A ground-state bootstrap for a spin-½ chain with YXY, X and Z terms

Each site n ∈ ℤ has a spin ½, with Pauli matrices Xₙ, Yₙ, Zₙ, and

H = Σₙ [YₙXₙ₊₁Yₙ₊₂ − 0.5 Xₙ + Zₙ].

Without a trial state, bound ⟨Xₙ⟩ and the energy per site, e, in every translation-invariant ground state.

Bounds are rounded outwards (lower ones down, upper ones up). Widths and percentages come from the printed bounds.

A ground state is stationary and no local operator A can lower its energy, so ⟨[H, A]⟩ = 0 and ⟨A†[H, A]⟩ ≥ 0. Here

[H, Xₙ] = 2i(Yₙ − Yₙ₋₂Xₙ₋₁Zₙ − ZₙXₙ₊₁Yₙ₊₂),
[H, Yₙ] = 2i(−Xₙ − 0.5Zₙ + Yₙ₋₁ZₙYₙ₊₁),
[H, Zₙ] = 2i(0.5Yₙ + Yₙ₋₂Xₙ₋₁Xₙ − Yₙ₋₁YₙYₙ₊₁ + XₙXₙ₊₁Yₙ₊₂).

A semidefinite program over locally translation-invariant density matrices on four spins gives only ⟨Xₙ⟩ ≥ −1. Each line adds one equation, or the real part of one inequality, rescaled and with its strings translated to the origin. It was picked for its gain and brevity, from up to 12 violated ones tried at that step. Its value at the previous optimum and the program's new bound follow.
- A = Y₁: ⟨2X₁ + Z₁ − 2Y₁Z₂Y₃⟩ = 0 (was −2.00), and now ⟨Xₙ⟩ ≥ −0.691.
- A = 2X₁Y₂ − 2iY₁Y₂ + Y₁Z₂: ⟨11X₁ − 19Z₁ − 2X₁X₂ + 8Z₁X₂ − 8Z₁Z₂ + 4Y₁Y₃ − 14Y₁X₂Y₃⟩ ≥ 10 (was −24.38), and now ⟨Xₙ⟩ ≥ −0.452.
- A = 2X₂ − 2iY₂ + iY₁X₂: ⟨9X₁ − 18Z₁ + 4X₁Z₂ − 2Y₁Y₂ + 2Z₁Z₂ − 26Y₁X₂Y₃ + 4Y₁Z₂Y₃ − 4Y₁X₂X₃Y₄⟩ ≥ 16 (was 9.76), and now ⟨Xₙ⟩ ≥ −0.406.
- A = Y₁Y₂Y₃: ⟨2Z₁ − 2X₁Y₂Y₃ − 2Y₁X₂Y₃ − 2Y₁Y₂X₃ − Y₁Y₂Z₃ − Y₁Z₂Y₃ − Z₁Y₂Y₃ + 2Y₁Z₂Y₄ + 2Y₁Z₃Y₄⟩ = 0 (was 1.70), and now ⟨Xₙ⟩ ≥ −0.367.

Starting afresh from ⟨Xₙ⟩ ≤ 1:
- A = Y₁: ⟨2X₁ + Z₁ − 2Y₁Z₂Y₃⟩ = 0 (was 2.00), and now ⟨Xₙ⟩ ≤ 0.691.
- A = Z₁Y₂: ⟨Y₁Y₂ + 2Z₁X₂ + Z₁Z₂ − 2Y₁X₂X₃Y₄⟩ = 0 (was −1.34), and now ⟨Xₙ⟩ ≤ 0.625.
- A = Y₁X₂: ⟨2X₁X₂ − 2Y₁Y₂ + Z₁X₂ + 2Y₁Z₂X₃Y₄⟩ = 0 (was 1.72), and now ⟨Xₙ⟩ ≤ 0.576.
- A = Y₁Y₂Y₃: ⟨2Z₁ − 2X₁Y₂Y₃ − 2Y₁X₂Y₃ − 2Y₁Y₂X₃ − Y₁Y₂Z₃ − Y₁Z₂Y₃ − Z₁Y₂Y₃ + 2Y₁Z₂Y₄ + 2Y₁Z₃Y₄⟩ = 0 (was −1.41), and now ⟨Xₙ⟩ ≤ 0.556.

Starting afresh from e ≤ 1.395:
- A = X₁Y₂ + Y₁X₂ − 2iY₁Y₂: ⟨5X₁ − 16Z₁ + 2X₁Z₂ + 2Z₁X₂ − 8Z₁Z₂ − 10Y₁X₂Y₃⟩ ≥ 8 (was −22.29), and now e ≤ 0.056.
- A = X₂ − 2iY₂ + iZ₁Y₂: ⟨3X₁ − 4Z₁ − 2Z₁X₂ + 4Z₁Z₂ − 8Y₁X₂Y₃ + 2Y₁Y₂X₃⟩ ≥ 4 (was −4.73), and now e ≤ −0.462.
- A = 2X₁ − 2iY₁ + iX₁Y₂: ⟨9X₁ − 18Z₁ − 2Y₁Y₂ + 4Z₁X₂ + 2Z₁Z₂ − 26Y₁X₂Y₃ + 4Y₁Z₂Y₃ − 4Y₁X₂X₃Y₄⟩ ≥ 16 (was 10.00), and now e ≤ −0.518.

The state may be averaged over complex conjugation and over the Pauli strings that commute with H, which settles many equations. With the remaining ones that fit the window (for single strings A within it), and the inequalities of all A on k adjacent spins, the bounds are as follows. Widths are those of e, relative to the estimate |e| ≈ 1.30036 from the trial state below.

spins | k | equations | ⟨Xₙ⟩ | e | width / |e| | time
3 | 1 | 1 | −0.429 to 0.694 | −1.483 to −0.649 | 64% | 0.09 s
4 | 2 | 6 | −0.194 to 0.554 | −1.395 to −0.783 | 47% | 0.2 s
5 | 3 | 32 | 0.036 to 0.494 | −1.3431 to −1.064 | 21% | 2 s
6 | 3 | 144 | 0.097 to 0.469 | −1.331 to −1.107 | 17% | 35 s

A matrix-product state of bond dimension 32 has ⟨Xₙ⟩ = 0.3981 and proves e ≤ −1.30036. On five spins:

conditions | ⟨Xₙ⟩
equations only | −0.503 to 0.503
equations, k = 1 | −0.269 to 0.503
equations, k = 2 | −0.115 to 0.503
equations, k = 3 | 0.036 to 0.494
e ≤ −1.30036 only | 0.124 to 0.606
equations, k = 3, e ≤ −1.30036 | 0.221 to 0.469

On five spins positivity alone gives e ≥ −1.3440, and commutators raise that to −1.3431, closing about 2% of its gap to −1.30036. Without a trial state, the best bounds are 0.097 ≤ ⟨Xₙ⟩ ≤ 0.469 and −1.331 ≤ e ≤ −1.107. They come from the first table's row for six spins. The programs' certificates are not printed.